Ground state of 23 particles with the Coulomb repulsion 1/r on a spherical cap

23 identical classical particles lie on the part z ≥ −1/2 of the sphere ρ² + z² = 1 (ρ is the distance from the z axis). Each of the 253 pairs adds v = 1/r, with r the straight-line distance. Enclose the lowest energy E₀ over all configurations.

Bounds, including the cost of any other n, are rounded outwards (lower ones down, upper ones up). Gaps come from the printed bounds.

The tangent in r² at r = 1.45 gives v ≥ 1.0344 − 0.16401r² (rounded outwards). All points lie in a ball of squared radius 1, so Σ_pairs r² ≤ 529, and E₀ ≥ 174.9. A regular 23-gon at ρ = 1 has the distances 0.272, 0.54, 0.797, 1.039, 1.262, 1.462, 1.634, 1.776, 1.885, 1.958, 1.995. Unrounded, they give v = 3.67, 1.85, 1.26, 0.962, 0.792, 0.684, 0.612, 0.563, 0.531, 0.511, 0.501, so E₀ ≤ 274.6.

The best of 600 numerical descents (point group C1), with its particles grouped by place on the meridian, and with distances and energies from the unrounded positions:
particles | ρ | z | azimuths φ (°) | nearest r | Σv within
1 | 0.003 | 1 | 102 | 0.721 | 0
5 | 0.67 to 0.68 | 0.73 to 0.74 | 25 96 169 240 313 | 0.67 to 0.7 | 10.1826
8 | 0.98 to 0.99 | 0.14 to 0.21 | 46 90 135 179 223 269 313 358 | 0.67 to 0.75 | 22.7716
9 | 0.866 | −0.5 | 0 39 78 119 159 200 241 280 321 | 0.57 to 0.6 | 34.5599
Pairs between rows add 6.8942 (1 with 2), 6.2164 (1 with 3), 5.1962 (1 with 4), 35.3369 (2 with 3), 28.2405 (2 with 4), 58.0323 (3 with 4). The total, verified and rounded up, gives E₀ ≤ 207.431.

Let K(x, x′) = Σ_m K_m(s, s′) cos m(φ − φ′), s being the place on the meridian. If each K_m is a positive semidefinite form in a few functions of s, then Σ_ij K, with i = j included, is a sum of squares. Subtracting it and sharing the one-body terms among the pairs gives E₀ ≥ 253 min [v − 2K(x, x′) + W(x) + W(x′)] with W = −K(x, x)/22. With functions adapted to the trial configuration above, a semidefinite program picks K at sampled positions, and the minimum is then bounded rigorously on small cells that cover all positions. Its dual, the relaxed optimum, is a pair distribution that no configuration need have. The table gives its (uncertified) particle count and mean z in zones cut midway between the rows above. Gaps are relative to 23a|v′(a)| = 33.8, with a = 0.680 the median nearest distance.
functions for m = 0, 1, … | relaxed optimum | lower bound | gap | seconds
4 2 2 1 | 0.03 at 0.97, 5.09 at 0.85, 6.79 at 0.23, 11.09 at −0.5 | 193.7 | 41% | 6.0
5 4 3 2 1 1 | 1.16 at 0.98, 5.1 at 0.64, 5.66 at 0.3, 11.08 at −0.49 | 202.80 | 14% | 6.7
7 5 5 4 3 3 2 1 | 0.71 at 0.98, 4.62 at 0.76, 8.18 at 0.22, 9.49 at −0.5 | 206.658 | 2.3% | 8.9
9 8 7 7 6 5 5 4 3 2 1 | 1 at 1, 5.3 at 0.72, 7.89 at 0.15, 8.81 at −0.5 | 207.329 | 0.30% | 16
12 11 10 9 9 8 7 7 6 5 5 4 3 2 1 | 0.99 at 1, 5.21 at 0.73, 8 at 0.16, 8.8 at −0.5 | 207.356 | 0.22% | 31

A harmonic costs nothing on a thin ring where its own sum vanishes. On the trial's largest row, the unrounded angles give Σ_ij cos m(φ − φ′) = 0.01, 0.0002, 0.01, 0.0009, 0.002, 0.02, 0.002, 0.5, 79.63, 0.76, 0.01, 0.11, 0.005, 0.03 for m = 1 to 14. Of the best kernel's gap of 0.075 (with shares from unrounded values), 50% is the trial's Σ_ij K, led by m = 8 (19%), m = 9 (7%), m = 0 (6%) and m = 5 (6%). Passing from sampled positions to whole cells loses 35%, and the rest is pairs above the minimum.

The number n of particles with z > cos(9π/16) ≈ −0.195 is 14 in the trial and 14.2 in the best kernel's relaxed optimum. Once n is fixed, pairs with two, one or no particles there can have separate minima. For n = 14 a new kernel gives 91 × 0.8152707 + 126 × 0.8209239 + 36 × 0.8262488 ≥ 207.371. One more kernel is made for n = 0 to 13 together and one for n = 15 to 23 together (104 s in all), and each n takes the best bound from any kernel, the earlier ones included:
n | E, at least
0 to 11 | 208.264
12 | 207.963
13 | 207.642
14 | 207.371
15 | 207.522
16 | 207.947
17 to 23 | 208.345
Every ground state thus has n = 14, and any other n costs at least 0.091 more. In all, 207.371 ≤ E₀ ≤ 207.431, a gap of 0.18% against the tangent's 96%.